Li²⁺ in a spherical cavity with a harmonic potential and a Neumann wall: Temple and Lehmann bounds

In atomic units, H = −½∇² − 3/r + 32r² acts in the 3D continuum region r < 0.5, with ∂ψ/∂r = 0 at r = 0.5. Enclose E, the lowest level with ℓ = 1. Levels are counted within that sector.

Bounds, including intermediate ones, are rounded outwards (lower ones down, upper ones up). Gaps and percentages come from the printed numbers.

If E < ρ ≤ E₂, the second level, then (H − E)(H − ρ) ≥ 0. That gives Temple's E ≥ ⟨H⟩ − variance/(ρ − ⟨H⟩) whenever ⟨H⟩ < ρ. A polynomial with one node whose local energy Hψ/ψ is proved to exceed 60.5 shows that E₂ does too. Rounding down, take ρ = 60.

Put r = ½x and write the radial function as r f(x). On 0 < x < 1,
  Hf = [−2x f″ − 8f′ − (6 − 8x³)f]/x.
The measure is x⁴ dx, and f needs f′(1) = −f(1). The first three basis functions are
  f₁ = 2 − x,  Hf₁ = −4/x + 6 + 16x² − 8x³
  f₂ = 3x − 2x²,  Hf₂ = −24/x + 22 + 12x + 24x³ − 16x⁴
  f₃ = 4x² − 3x³,  Hf₃ = −80 + 84x + 18x² + 32x⁴ − 24x⁵
i, j | ⟨fᵢ, fⱼ⟩ | ⟨fᵢ, Hfⱼ⟩ | ⟨Hfᵢ, Hfⱼ⟩
1, 1 | 29/105 | 523/315 | 43084/3465
1, 2 | 1/4 | 503/315 | 2938/165
2, 2 | 29/126 | 136/77 | 238312/6435
1, 3 | 19/84 | 4211/2772 | 21908/1001
2, 3 | 19/90 | 2839/1540 | 325537/6435
3, 3 | 97/495 | 10313/5005 | 692966/9009

Alone, f₁ has ⟨H⟩ = 523/87 ≈ 6.011 and variance 8.882. Subtracting 8.882/53.99 ≈ 0.165 gives E ≥ 5.846.
The 2×2 secular equation 18645ε² − 1249360ε + 6682576 = 0 has roots 5.8616 and 61.147 (rounded up), so E ≤ 5.8616. Lehmann's vector, which maximizes the Temple bound, is near
  f = 13f₁ − 4f₂ = 26 − 25x + 8x²,
  Hf = 44/x − 10 − 48x + 208x² − 200x³ + 64x⁴,
with ⟨H⟩ = 494745/84403 ≈ 5.86170 and variance 0.2098. Subtracting 0.2098/54.14 ≈ 0.00388 gives E ≥ 5.85782.
The 3×3 secular equation ε³ − 229.192ε² + 11215.4ε − 58056.9 ≈ 0 has roots 5.8605, 61.043 and 162.29 (rounded up), so E ≤ 5.8605. Lehmann's vector is near
  f = 25f₁ − 4f₂ − 2f₃ = 50 − 37x + 6x³,
  Hf = −4/x + 222 − 216x + 364x² − 296x³ + 48x⁵,
with ⟨H⟩ ≈ 5.8641968 and variance 0.20828. Subtracting 0.20828/54.136 ≈ 0.0038473 gives E ≥ 5.86034.

More polynomials close the gap, which is given relative to Δ = E₂ − E ≈ 54.7:
functions | Ritz upper | Temple with Ritz's vector | Lehmann lower | gap/Δ | seconds
1 | 6.02 | 5.84 | 5.84 | 0.0033 | 0.002
2 | 5.8616 | 5.8578 | 5.8578 | 6.9e-5 | 0.003
3 | 5.860434 | 5.860182 | 5.860355 | 1.4e-6 | 0.003
4 | 5.86039389 | 5.86039270 | 5.86039288 | 1.8e-8 | 0.006

At ρ = 60, raising the lower bound from 5.860355 to 5.86039288 closes 48% of the 3-function gap.

Local-energy bounds on the same level with ∂ψ/∂r = −σψ at r = 0.5:
σ | lower | upper
0 | 5.860 | 5.861
2 | 11.449 | 11.450
20 | 26.162 | 26.163
∞ (ψ = 0) | 31.912 | 31.913